Two strictly correlated electrons in a dot of 12 squares

In the continuous plane, the density ρ is constant on unit squares, listed with their lowest corners: A (2,0) 0.3, B (0,1) 0.1, C (1,1) 0.15, D (2,1) 0.2, E (0,2) 0.1, F (1,2) 0.1, G (2,2) 0.15, H (1,3) 0.15, J (2,3) 0.15, K (3,3) 0.1, L (1,4) 0.35, M (2,4) 0.15. Pairs at distance d repel with w = 1/d. V is the least mean repulsion of any plan, a joint distribution of the 2 positions with density ρ.

Bounds on V are rounded outwards (lower ones down, upper ones up). Gaps come from the printed numbers.

With ∫rρ = (3.95, 5.35) and ∫r²ρ ≈ 27.533, the mean d² of a pair is at most 2(27.533 − 44.225/2) ≈ 10.84, which would need a fixed centre of mass. As w is falling and convex in d², V ≥ 0.303.

A plan on cell centres becomes a continuous one, with the same distances, when all particles slide together across their cells. This one gives V ≤ 0.352:
probability | cells | d² | repulsion, rounded
0.15 | AH | 10 | 0.316
0.05 | AJ | 9 | 0.333
0.1 | AL | 17 | 0.243
0.1 | BJ | 8 | 0.354
0.15 | CM | 10 | 0.316
0.2 | DL | 10 | 0.316
0.1 | EG | 4 | 0.500
0.1 | FK | 5 | 0.447
0.05 | GL | 5 | 0.447

For a lower bound, take any plan and round each coordinate up or down at random, independently and without bias, to a mesh of spacing h. That adds a variance of h²/6 on average, so if w″ ≤ κ the repulsion rises by at most κh²/6 for each pair and axis, or κh²/3 in all. Lowering 1/d to (3c² − d²)/(2c³) for d < c makes κ = 2/c³. Whatever the plan, each cell's weight goes equally to its corners, giving node occupations m. So for any potential u on the nodes, the rounded plan costs at least the mesh bound, Σmu + min(repulsion − Σu), minimized over all their configurations. For h = 1 and c = 3.1, with an optimal u rounded:
y = 0, x = 2, 3: m = 0.075, 0.075; u = 0.007, 0
y = 1, x = 0, 1, 2, 3: m = 0.025, 0.0625, 0.1625, 0.125; u = 0.022, 0.073, 0.09, 0.074
y = 2, x = 0, 1, 2, 3: m = 0.05, 0.1125, 0.15, 0.0875; u = 0.061, 0.145, 0.173, 0.134
y = 3, x = 0, 1, 2, 3, 4: m = 0.025, 0.0875, 0.1375, 0.1, 0.025; u = 0.078, 0.162, 0.19, 0.151, 0.067
y = 4, x = 1, 2, 3, 4: m = 0.125, 0.2, 0.1, 0.025; u = 0.1, 0.138, 0.1, 0.028
y = 5, x = 1, 2, 3: m = 0.0875, 0.125, 0.0375; u = 0.039, 0.056, 0.028
Rounded down, Σmu is 0.2078 and the minimum is 0.1033, with particles at (3, 1) and (1, 4).

Finer meshes, with upper bounds from sliding plans across cells of side h (the best of which stands for V in gap/V), give
h | nodes | c | mesh bound | κh²/3, rounded up | V ≥ | V ≤ | gap/V | time
1 | 22 | 3.1 | 0.311 | 0.023 | 0.288 | 0.352 | 19% | 0.01 s
1/2 | 67 | 2.9 | 0.3217 | 0.0069 | 0.3148 | 0.3348 | 6.1% | 0.02 s
1/3 | 136 | 2.8 | 0.3248 | 0.0034 | 0.3214 | 0.3320 | 3.2% | 0.05 s
1/4 | 229 | 2.8 | 0.3254 | 0.0019 | 0.3235 | 0.3313 | 2.4% | 0.08 s
1/6 | 487 | 2.7 | 0.3271 | 0.0010 | 0.3261 | 0.3306 | 1.4% | 0.3 s
1/8 | 841 | 2.7 | 0.3273 | 0.0006 | 0.3267 | 0.3304 | 1.1% | 1 s

Averages over the finest plan (uncertified):
one electron in | its partner's position | distance
A, around (2.5, 0.5) | (1.8, 3.5) | 3.2
B, around (0.5, 1.5) | (2.7, 3.3) | 2.9
C, around (1.5, 1.5) | (2.4, 4.4) | 3.1
D, around (2.5, 1.5) | (1.4, 4.4) | 3.1
E, around (0.5, 2.5) | (3.2, 3.0) | 2.8
F, around (1.5, 2.5) | (3.0, 3.2) | 2.9
G, around (2.5, 2.5) | (0.9, 3.3) | 2.7
H, around (1.5, 3.5) | (2.7, 0.6) | 3.2
J, around (2.5, 3.5) | (1.2, 1.0) | 3.0
K, around (3.5, 3.5) | (0.9, 2.4) | 2.9
L, around (1.5, 4.5) | (2.4, 1.6) | 3.1
M, around (2.5, 4.5) | (1.5, 1.7) | 3.0